Three-index conditions on a few orbitals: the thioformaldehyde radical cation (H₂CS⁺), (9e, 8o)

The model geometry is planar C2v, with these bond lengths in Å: C–S 1.59; each C–H 1.11. Angle: H1–C–H2 118°. H is the Coulomb Hamiltonian of 9 electrons in the 8 natural orbitals of a ²B₂ CASSCF/def2-SVP solution, with 7 inner orbitals (5 a₁, 1 b₁, 1 b₂) kept full. This finite model is defined by its integrals in double precision, and its lower bounds say nothing about the continuum.

Orbitals (C2v labels; main atomic weights):
1 (a₁): on S; S 3p 51%, S 3s 34%
2 (a₁): σ(C–H); H 1s 40%, C 2s 35%
3 (b₂): σ(C–H); C 2p 60%, H 1s 34%
4 (b₁): π(C–S); S 3p 64%, C 2p 35%
5 (b₂): S 3p
6 (b₁): π*(C–S); C 2p 63%, S 3p 35%
7 (a₁): σ*(C–H); H 1s 56%, C 2s 28%
8 (b₂): σ*(C–H); H 1s 58%, C 2p 36%

The determinant Φ with occupations |22221000⟩ and unpaired spins up lies at −436.0583 hartree. E is H's lowest doublet eigenvalue, in millihartree (mEh) from there, and −E will be called the correlation energy. On which orbitals must T1 and T2′ be imposed to mend the DQG lower bound?

Energy bounds are rounded outwards (lower ones down, upper ones up). The gaps and percentages that follow come from the printed numbers.

⟨H⟩ is linear in the one- and two-electron density matrices (the moments), so its minimum under conditions that every state obeys is a lower bound, here certified in interval arithmetic. The minimizing moments are called the optimum. With annihilators a, occupations n = a†a and their total N, ⟨B†B⟩ ≥ 0 for any linear combination B of monomials aa (D), a†a† (Q) or a†a (G). For aaa (T1) or a†aa (T2), the three-electron terms cancel in ⟨B†B + BB†⟩ ≥ 0. T2′ is ⟨B†B + CC†⟩ ≥ 0, where C is of type a†aa and B adds single annihilators to it. With S_z = S = 1/2, the sum rules are ⟨X(N↑ − 5)⟩ = ⟨X(N↓ − 4)⟩ = ⟨XS₊⟩ = 0 for X = 1 or a†a.

Full CI (602 ²B₂ functions) gives a state Ψ with the leading weights |22221000⟩ 0.929, |22201200⟩ 0.034, |22211100⟩ 0.0083, |21121011⟩ 0.0064, |22112100⟩ 0.0035, |22021002⟩ 0.0034 and occupations 1.997, 1.980, 1.976, 1.914, 1.003, 0.091, 0.020, 0.019. Ψ proves E ≤ −72.653 and is numerically exact, so a lower bound's gap to that is its own slack. DQG gives E ≥ −83.46 in 1.3 s, a gap of 10.807 mEh, or 15% of the correlation energy.

Restricted to k orbitals, T1 and T2′ are matrices with one row for each operator, or C(2k,3) + 2k C(2k,2) + 2k rows. The DQG optimum, with (uncertified) occupations 1.989, 1.974, 1.973, 1.899, 1.010, 0.106, 0.025, 0.023, violates them by over 10⁻⁵ on 8 of the 28 pairs, 46 of the 56 triples and 70 of the 70 quadruples of orbitals. An eigenvalue is the least value of a condition's mean square over B with coefficients of norm 1. Each line below adds the conditions on one of the most violated sets to DQG, or on all sets of a size at once, as separate matrices.
orbitals | rows | lowest eigenvalue | E ≥ | DQG gap closed
{2,8} | 32 | −0.0021 | −83.41 | 0.5%
{2,3} | 32 | −0.0013 | −83.43 | 0.3%
{1,2,7} | 116 | −0.0041 | −83.27 | 1.8%
{2,4,7} | 116 | −0.0037 | −83.36 | 0.9%
{2,3,5} | 116 | −0.0032 | −83.36 | 0.9%
{2,4,6,7} | 288 | −0.0058 | −82.66 | 7.4%
{2,3,5,7} | 288 | −0.0047 | −83.06 | 3.7%
{2,3,5,8} | 288 | −0.0045 | −82.99 | 4.3%
{1,2,4,6} | 288 | −0.0045 | −82.82 | 5.9%
all pairs | 896 | – | −83.38 | 0.7%
all triples | 6496 | – | −82.74 | 6.7%

Now grow the best of those quadruples, 2 [σ(C–H)], 4 [π(C–S)], 6 [π*(C–S)] and 7 [σ*(C–H)], by adding each time the orbital that exposes the lowest eigenvalue. The DQG optimum violates T1 on the set. For B = a₇↑a₆↑a₂↑ (braces are anticommutators), {B†, B} = n₂↑n₆↑n₇↑ + (1−n₂↑)(1−n₆↑)(1−n₇↑) = 1 − n₂↑ − n₆↑ − n₇↑ + n₂↑n₆↑ + n₂↑n₇↑ + n₆↑n₇↑ has the mean 0.002 in Ψ, but −0.003 in that optimum.
The DQG optimum violates T2′ on the set. Take B₁ = a†₂↓a₇↓a₄↑ and B₂ = a†₄↓a₇↓a₂↑.
rounded mean of | Ψ | DQG
{B₁†, B₁} = (1−n₂↓)n₄↑n₇↓ + n₂↓(1−n₄↑)(1−n₇↓) = n₂↓ − n₂↓n₄↑ − n₂↓n₇↓ + n₄↑n₇↓ | 0.0445 | 0.0474
{B₂†, B₂} = n₂↑(1−n₄↓)n₇↓ + (1−n₂↑)n₄↓(1−n₇↓) | 0.0039 | −0.0004
{B₁†, B₂} = −[n₇↓ + (1−n₇↓)]a†₄↑a†₄↓a₂↓a₂↑ = −a†₄↑a†₄↓a₂↓a₂↑ | −0.0050 | −0.0109
The last column's −0.0004 for B₂ is already impossible, and the cross term makes it worse. For B = B₁ + 3B₂, ⟨B†B + BB†⟩ = 0.0474 − 9×0.0004 − 6×0.0109 = −0.0216, against 0.0496 in Ψ. With 288 rows on {2,4,6,7} (1.4 s), E ≥ −82.66: 7.4% of the DQG gap is closed.

Adding orbital 1, 3, 5 or 8 would expose an eigenvalue of −0.0056, −0.0026, −0.0025 or −0.0022, so 1 [on S] is next. The previous optimum violates T1 on the enlarged set. For B = a₆↓a₄↓a₁↓, {B†, B} = n₁↓n₄↓n₆↓ + (1−n₁↓)(1−n₄↓)(1−n₆↓) = 1 − n₁↓ − n₄↓ − n₆↓ + n₁↓n₄↓ + n₁↓n₆↓ + n₄↓n₆↓ has the mean 0.0014 in Ψ, but −0.0012 in that optimum.
The previous optimum violates T2′ on the enlarged set. For B = a†₁↑a₇↑a₁↓, {B†, B} = (1−n₁↑)n₁↓n₇↑ + n₁↑(1−n₁↓)(1−n₇↑) = n₁↑ − n₁↑n₁↓ − n₁↑n₇↑ + n₁↓n₇↑ has the mean 0.0003 in Ψ, but −0.0005 in that optimum. With 580 rows on {1,2,4,6,7} (2.0 s), E ≥ −81.29: 20% of the DQG gap is closed.

Adding orbital 3, 5 or 8 would expose an eigenvalue of −0.0027, −0.0034 or −0.0027, so 5 [S 3p] is next. The previous optimum violates T1 on the enlarged set. For B = a₅↓a₄↓a₁↓, {B†, B} = n₁↓n₄↓n₅↓ + (1−n₁↓)(1−n₄↓)(1−n₅↓) = 1 − n₁↓ − n₄↓ − n₅↓ + n₁↓n₄↓ + n₁↓n₅↓ + n₄↓n₅↓ has the mean 0.0028 in Ψ, but −0.0008 in that optimum.
The previous optimum violates T2′ on the enlarged set. Take B₁ = a†₅↑a₂↓a₂↑ and B₂ = a†₅↓a₇↓a₂↓.
rounded mean of | Ψ | optimum
{B₁†, B₁} = n₂↑n₂↓(1−n₅↑) + (1−n₂↑)(1−n₂↓)n₅↑ = n₅↑ + n₂↑n₂↓ − n₂↑n₅↑ − n₂↓n₅↑ | 0.0111 | 0.0104
{B₂†, B₂} = n₂↓(1−n₅↓)n₇↓ + (1−n₂↓)n₅↓(1−n₇↓) | 0.0037 | 0.0014
{B₁†, B₂} = −[n₂↓ + (1−n₂↓)]a†₂↑a†₅↓a₇↓a₅↑ = −a†₂↑a†₅↓a₇↓a₅↑ | 0.0028 | 0.0051
In the last column the cross term's size exceeds the Cauchy–Schwarz limit √(0.0104×0.0014) = 0.0038. For B = B₁ − 2B₂, ⟨B†B + BB†⟩ = 0.0104 + 4×0.0014 − 4×0.0051 = −0.0044, against 0.0147 in Ψ. With 1,024 rows on {1,2,4,5,6,7} (2.9 s), E ≥ −80.70: 26% of the DQG gap is closed.

Adding orbital 3 or 8 would expose an eigenvalue of −0.0058 or −0.0032, so 3 [σ(C–H)] is next. With 1,652 rows on {1,2,3,4,5,6,7} (6.7 s), E ≥ −78.58: 45% of the DQG gap is closed.

Orbital 8 [σ*(C–H)] comes last. With 2,496 rows on {1,2,3,4,5,6,7,8} (14 s), E ≥ −72.872: 98% of the DQG gap is closed, and 0.219 mEh (0.30% of the correlation energy) is left.